An electron in a tetragonal nanocrystal with 22 facets

In nm, the crystal is cut out by x ≤ 4, z ≤ 3, x + y + z ≤ 6 and 2x + z ≤ 9, with their images under all sign changes and the exchange of x and y. Bound the lowest eigenvalue λ of the continuum −∇² with hard walls, and the confinement energy 38.1λ/m meV for an effective mass of m = 0.1 electron masses.

Bounds are rounded outwards (lower ones down, upper ones up). Gaps, percentages and energies in meV come from the printed bounds.

facet | copies | corners | area | distance from (0, 0, 0) | copies×area/distance
x = 4 | 4 | (4, −1, −1), (4, 1, −1), (4, 2, 0), (4, 1, 1), (4, −1, 1), (4, −2, 0) | 6 | 4 | 6
z = 3 | 2 | (0, −3, 3), (3, 0, 3), (0, 3, 3), (−3, 0, 3) | 18 | 3 | 12
x + y + z = 6 | 8 | (4, 1, 1), (4, 2, 0), (2, 4, 0), (1, 4, 1), (0, 3, 3), (3, 0, 3) | 17√3/2 | 2√3 | 34
2x + z = 9 | 8 | (4, −1, 1), (4, 1, 1), (3, 0, 3) | √5 | 9√5/5 | 40/9

The volume is 32 + 36 + 136 + 24 = 228, and a ball of that volume has a lower level (Faber–Krahn), so λ ≥ 0.6871. A trial state that is constant on scaled copies of the surface gives λ ≤ π²Σ(area/distance)/(3×volume) ≈ π²×56.444/(3×228.00), at most 0.8145.

The section at height z or −z has the area S = 56 − 8z − 2z² for 0 ≤ z ≤ 1 and 63 − 18z + z² for 1 ≤ z ≤ 3. By Faber–Krahn in the plane it costs at least V = (2.4048255…)²π/S, so the lowest level of −f″ + Vf is a lower bound. With each slab's least V, integrate −f″ + Vf = 0.667f downwards from f(3) = 0:

down to z | largest S | V ≥ | −f′/f
2.8 | 20.44 | 0.888 | 5.01
2.6 | 22.96 | 0.791 | 2.52
2.4 | 25.56 | 0.710 | 1.68
2.2 | 28.24 | 0.643 | 1.25
2 | 31.00 | 0.586 | 0.990
1.8 | 33.84 | 0.536 | 0.804
1.6 | 36.76 | 0.494 | 0.662
1.4 | 39.76 | 0.456 | 0.547
1.2 | 42.84 | 0.424 | 0.449
1 | 46.00 | 0.394 | 0.362
0.8 | 48.32 | 0.376 | 0.283
0.6 | 50.48 | 0.359 | 0.209
0.4 | 52.48 | 0.346 | 0.139
0.2 | 54.32 | 0.334 | 0.070
0 | 56.00 | 0.324 | 0.0011

With no node and f still growing at the middle, λ ≥ 0.667. Among states even under x → −x, y → −y and z → −z, Liu's Crouzeix–Raviart bound (10142 faces) puts the first two levels above 0.692 and 1.85. Given the second, Lehmann–Goerisch turns each Ritz upper bound into a lower one, here with polynomials on 73 tetrahedra:

degree | functions | lower | upper | gap/upper | time
2 | 106 | 0.721 | 0.735 | 1.9% | 20 ms
3 | 346 | 0.72665 | 0.72727 | 0.085% | 40 ms
4 | 808 | 0.72686 | 0.72703 | 0.023% | 0.1 s
6 | 2690 | 0.726935 | 0.726959 | 0.0033% | 0.7 s

With 0.726935 ≤ λ ≤ 0.726959, the energy is 276.962 to 276.972 meV, of which Faber–Krahn proves 95% and the slices 92%. The lowest level that is odd under x → −x lies in [1.38677, 1.38727], by the same method, so it is 251.38 to 251.59 meV higher. The lowest level that is odd under z → −z lies in [1.66560, 1.66621], by the same method, so it is 357.62 to 357.87 meV higher.